A sum of squares for the transverse-field Ising model on a graph of six sites and seven bonds

Each site has a spin ½ with Pauli matrices X, Y, Z, and a string is a product of these. Enclose the lowest eigenvalue E₀ of
  (a) H = −2Z₁Z₂ − 2Z₂Z₃ − 2Z₂Z₄ − 2Z₂Z₅ − 2Z₃Z₅ − 2Z₄Z₅ − 2Z₅Z₆ − 5X₁ − 5X₂ − 5X₃ − 5X₄ − 5X₅ − 5X₆
  (b) H = −Z₁Z₂ − Z₂Z₃ − Z₂Z₄ + Z₂Z₅ − Z₃Z₅ − Z₄Z₅ − Z₅Z₆ − X₁ − 2X₂ − X₃ − X₄ − 2X₅ − X₆

Bounds are rounded outwards (lower ones down, upper ones up). Unless stated otherwise, percentages come from the rounded numbers as printed.

(a) Giving each term its own lowest eigenvalue, E₀ ≥ −44. The aim is to write the energy as a constant plus squares A†A, whose means cannot be negative. H is unchanged by the site permutations (3 4) and (1 6)(2 5). Average the ground state over the group that these generate, and write ≃ between operators that then have equal means. Then H ≃ −4Z₁Z₂ − 8Z₂Z₃ − 2Z₂Z₅ − 10X₁ − 10X₂ − 10X₃. In A†A, two strings with real coefficients leave a cross term only if they commute, and a relative factor i reverses that. Take
  A₁ = 7 − 2Z₂Z₅ − 6X₂ − 2iZ₂Y₄
    A₁†A₁ = 93 − 28Z₂Z₅ − 84X₂ + 24Y₂Y₄ ≃ 93 − 28Z₂Z₅ − 84X₂ + 24Y₂Y₃
  A₂ = 5 − 2Z₅Z₆ − 5X₆
    A₂² = 54 − 20Z₅Z₆ − 50X₆ ≃ 54 − 20Z₁Z₂ − 50X₁
  A₃ = Z₂ − 8Z₄ + 4Z₅ + 6iY₄ − 2iY₅
    A₃†A₃ = 121 − 16Z₂Z₄ + 8Z₂Z₅ − 64Z₄Z₅ − 96X₄ − 16X₅ − 24Y₄Y₅ ≃ 121 − 80Z₂Z₃ + 8Z₂Z₅ − 96X₃ − 16X₂ − 24Y₂Y₃
Let W = A₁†A₁ + 2A₂² + A₃†A₃, and compare it with the energy term by term:
operator | coefficient in W | in 10H
Z₁Z₂ | 2·(−20) = −40 | −40
Z₂Z₃ | −80 | −80
Z₂Z₅ | −28 + 8 = −20 | −20
X₁ | 2·(−50) = −100 | −100
X₂ | −84 − 16 = −100 | −100
X₃ | −96 | −100
Y₂Y₃ | 24 − 24 = 0 | 0
1 | 93 + 2·54 + 121 = 322 | 0
So 10H ≃ W − 322 − 4X₃. As ⟨W⟩ ≥ 0 and no string's mean exceeds 1 in size, E₀ ≥ (−322 − 4)/10 = −163/5 = −32.6.

For an upper bound, take these blocks side by side (unnormalized, with Z = 1 on ↑):
  |↑⟩ + |↓⟩ on site 1, with ⟨X₁⟩ = 1, ⟨Z₁⟩ = 0
  3|↑↑↑⟩ + 2|↑↑↓⟩ + 2|↑↓↑⟩ + 2|↑↓↓⟩ + 2|↓↑↑⟩ + 2|↓↑↓⟩ + 2|↓↓↑⟩ + 3|↓↓↓⟩ on sites 2, 3 and 5, with ⟨X₂⟩ = ⟨X₃⟩ = ⟨X₅⟩ = 20/21, ⟨Z₂⟩ = ⟨Z₅⟩ = 0, ⟨Z₂Z₃⟩ = ⟨Z₂Z₅⟩ = ⟨Z₃Z₅⟩ = 5/21
  |↑⟩ + |↓⟩ on site 4, with ⟨X₄⟩ = 1, ⟨Z₄⟩ = 0
  |↑⟩ + |↓⟩ on site 6, with ⟨X₆⟩ = 1, ⟨Z₆⟩ = 0
A term's mean is the product of its parts' means in the blocks. This gives ⟨H⟩ = −2·(5/21) − 2·(5/21) − 2·(5/21) − 5 − 5·(20/21) − 5·(20/21) − 5 − 5·(20/21) − 5 = −215/7 ≤ −30.7142.

Hence −32.6 ≤ E₀ ≤ −30.7142, a gap of 6.1% of the trial energy's depth below the spectrum's mean (at 0). Numerically (uncertified) E₀ ≈ −31.7304, so the upper bound has 54% of the slack. Of the unrounded lower bound's slack in the ground state, in shares rounded to add up, the squares in turn hold 60%, 21%, 16%, and the leftover terms 3%.

(b) Term by term, E₀ ≥ −15. Average as before. Then H ≃ −2Z₁Z₂ − 4Z₂Z₃ + Z₂Z₅ − 2X₁ − 4X₂ − 2X₃. Take
  A₁ = 10 − 3Z₂Z₃ − 3Z₃Z₅ − 9X₃ − Z₃Z₄ − 2Z₃Z₆
    A₁² = 204 − 60Z₂Z₃ − 60Z₃Z₅ − 180X₃ − 20Z₃Z₄ − 40Z₃Z₆ + 18Z₂Z₅ + 6Z₂Z₄ + 12Z₂Z₆ + 6Z₄Z₅ + 12Z₅Z₆ + 4Z₄Z₆ ≃ 204 − 108Z₂Z₃ − 180X₃ − 20Z₃Z₄ − 36Z₁Z₃ + 18Z₂Z₅ + 12Z₁Z₅ + 12Z₁Z₂
  A₂ = 4 − 2Z₁Z₂ − 3X₁
    A₂² = 29 − 16Z₁Z₂ − 24X₁
  A₃ = Z₂ − 2Z₃ − Z₄ + 6Z₅ − Z₆ − 5iY₅
    A₃†A₃ = 68 − 4Z₂Z₃ − 2Z₂Z₄ + 12Z₂Z₅ − 2Z₂Z₆ + 4Z₃Z₄ − 24Z₃Z₅ + 4Z₃Z₆ − 12Z₄Z₅ + 2Z₄Z₆ − 12Z₅Z₆ − 60X₅ ≃ 68 − 42Z₂Z₃ + 12Z₂Z₅ − 2Z₁Z₅ + 4Z₃Z₄ + 6Z₁Z₃ − 12Z₁Z₂ − 60X₂
Let W = 2A₁² + 15A₂² + 12A₃†A₃:
operator | in W | in 180H
Z₁Z₂ | 2·12 + 15·(−16) + 12·(−12) = −360 | −360
Z₂Z₃ | 2·(−108) + 12·(−42) = −720 | −720
Z₂Z₅ | 2·18 + 12·12 = 180 | 180
X₁ | 15·(−24) = −360 | −360
X₂ | 12·(−60) = −720 | −720
X₃ | 2·(−180) = −360 | −360
Z₃Z₄ | 2·(−20) + 12·4 = 8 | 0
Z₁Z₃ | 2·(−36) + 12·6 = 0 | 0
Z₁Z₅ | 2·12 + 12·(−2) = 0 | 0
1 | 2·204 + 15·29 + 12·68 = 1659 | 0
So 180H ≃ W − 1659 − 8Z₃Z₄. Thus E₀ ≥ (−1659 − 8)/180 = −1667/180 ≥ −9.2612.

For an upper bound, take these blocks side by side:
  6|↑↑↑⟩ + 4|↑↑↓⟩ + 3|↑↓↑⟩ + 4|↑↓↓⟩ + 4|↓↑↑⟩ + 3|↓↑↓⟩ + 4|↓↓↑⟩ + 6|↓↓↓⟩ on sites 1, 2 and 4, with ⟨X₁⟩ = ⟨X₄⟩ = 72/77, ⟨X₂⟩ = 68/77, ⟨Z₂⟩ = ⟨Z₄⟩ = 0, ⟨Z₁Z₂⟩ = ⟨Z₂Z₄⟩ = 27/77
  6|↑↑↑⟩ + 4|↑↑↓⟩ + 3|↑↓↑⟩ + 4|↑↓↓⟩ + 4|↓↑↑⟩ + 3|↓↑↓⟩ + 4|↓↓↑⟩ + 6|↓↓↓⟩ on sites 3, 5 and 6, with ⟨X₃⟩ = ⟨X₆⟩ = 72/77, ⟨Z₃⟩ = ⟨Z₅⟩ = 0, ⟨X₅⟩ = 68/77, ⟨Z₃Z₅⟩ = ⟨Z₅Z₆⟩ = 27/77
This gives ⟨H⟩ = −27/77 − 27/77 − 27/77 − 27/77 − 72/77 − 2·(68/77) − 72/77 − 72/77 − 2·(68/77) − 72/77 = −668/77 ≤ −8.6753.

Hence −9.2612 ≤ E₀ ≤ −8.6753, a gap of 6.8% of the trial energy's depth below the spectrum's mean (at 0). Numerically E₀ ≈ −9.0019, so the upper bound has 56% of the slack. The squares hold 19%, 33%, 36%, and the leftover terms 12%.